A stack of five layers of electrons

Fermions with the Coulomb interaction fill parallel planes, each with density 1/(πr_s²) and a neutralizing background in that plane, with no tunnelling. In Hartree units, we bound the ground-state energy per particle, ε, for d = 1.5, 4 and 10.

Layer | Height z | Charge | r_s | Flavours | Principal masses
1 | 0 | −1 | 6 | 6 | 0.5, 4.5
2 | d | −1 | 4 | 2 | 0.5
3 | 3d | −1 | 4 | 2 | 1, 2
4 | 5d | −1 | 6 | 1 | 5, 20
5 | 7d | −1 | 4 | 2 | 1

Bounds on ε are rounded outwards (lower ones down, upper ones up). Gaps and the trial's gain come from the printed numbers.

A layer with ν flavours has kinetic energy at least t = 1/(ν m r_s²), and its Fermi sea has the exchange energy −8/(3π√ν r_s), with m the masses' geometric mean and exchange reduced by the ellipse. From above, each layer is independently a sea, a polarized sea or a crystal (a polarized determinant of Gaussians on a triangular lattice). Let x be its share of the particles.

Layer | Share x | t | Exchange | Best state | Kinetic | Potential
1 | 4/35 | 0.00309 | −0.0537 | crystal | 0.0389 | −0.1528
2 | 9/35 | 0.06250 | −0.150 | sea | 0.0625 | −0.1501
3 | 9/35 | 0.02210 | −0.149 | crystal | 0.0590 | −0.2292
4 | 4/35 | 0.00278 | −0.137 | crystal | 0.0114 | −0.1735
5 | 9/35 | 0.03125 | −0.150 | crystal | 0.0787 | −0.2292
So Σxt = 0.03046 and ε ≤ −0.136.

From below (Onsager, Lieb–Narnhofer), smear each charge of layer i, and its background, over a ball of radius Rᵢ, and let zᵢⱼ be the layers' distances. By Newton's theorem that can only lower repulsion. The smeared energy is positive, once the self-energies 3x/(5R) are added. A sheet's potential is −2πn|z|, so unsmearing the backgrounds costs xᵢ⟨|zᵢⱼ + h − h′| − zᵢⱼ⟩/r_s,j² for each ordered pair of layers, h and h′ being heights in their balls. Within a layer that's 18xR/(35r_s²). For hollow shells 3/5 and 18/35 become 1/2 and 2/3.

d = 1.5 | 1 | 2 | 3 | 4 | 5
R | 3.7 | 3.3 | 3.4 | 3.7 | 3.9
R/r_s | 0.62 | 0.83 | 0.85 | 0.62 | 0.98
self-energy | 0.01853 | 0.04675 | 0.04538 | 0.01853 | 0.03956
own background | 0.00604 | 0.02728 | 0.02810 | 0.00604 | 0.03223
The overlap 1–2 (3.7 + 3.3 > 1.5) costs 0.00965, 2–3 (3.3 + 3.4 > 3) costs 0.00439, 4–5 (3.7 + 3.9 > 3) costs 0.00334, 3–4 (3.4 + 3.7 > 3) costs 0.00253 and 1–3 (3.7 + 3.4 > 4.5) costs 0.00031. The remaining overlaps 2–4 and 3–5 together cost 0.00003. So ε ≥ 0.03046 − 0.16875 − 0.09969 − 0.02025, which certifies −0.259.

d = 4 | 1 | 2 | 3 | 4 | 5
R | 4.8 | 4 | 4.3 | 6.1 | 4.3
R/r_s | 0.80 | 1.0 | 1.1 | 1.0 | 1.1
self-energy | 0.01429 | 0.03857 | 0.03588 | 0.01124 | 0.03588
own background | 0.00784 | 0.03306 | 0.03554 | 0.00996 | 0.03554
The overlap 1–2 (4.8 + 4 > 4) costs 0.00245, 3–4 (4.3 + 6.1 > 8) costs 0.00005 and 4–5 (6.1 + 4.3 > 8) costs 0.00005. The remaining overlap 2–3 costs less than 0.00001. So ε ≥ 0.03046 − 0.13586 − 0.12194 − 0.00256, which certifies −0.230.

d = 10 | 1 | 2 | 3 | 4 | 5
R | 6.5 | 4.3 | 4.3 | 6.5 | 4.3
R/r_s | 1.1 | 1.1 | 1.1 | 1.1 | 1.1
self-energy | 0.01055 | 0.03588 | 0.03588 | 0.01055 | 0.03588
own background | 0.01061 | 0.03554 | 0.03554 | 0.01061 | 0.03554
The overlap 1–2 costs less than 0.00001. So ε ≥ 0.03046 − 0.12874 − 0.12784 − 0.00001, which certifies −0.227.

ε ≥ | d = 1.5 | d = 4 | d = 10
equal shells | −0.272 (R = 2.8) | −0.243 (R = 3.5) | −0.240 (R = 3.7)
unequal shells | −0.271 | −0.241 | −0.237
unequal balls | −0.259 | −0.230 | −0.227
best gap/0.166, the trial's gain over Σxt | 74% | 57% | 55%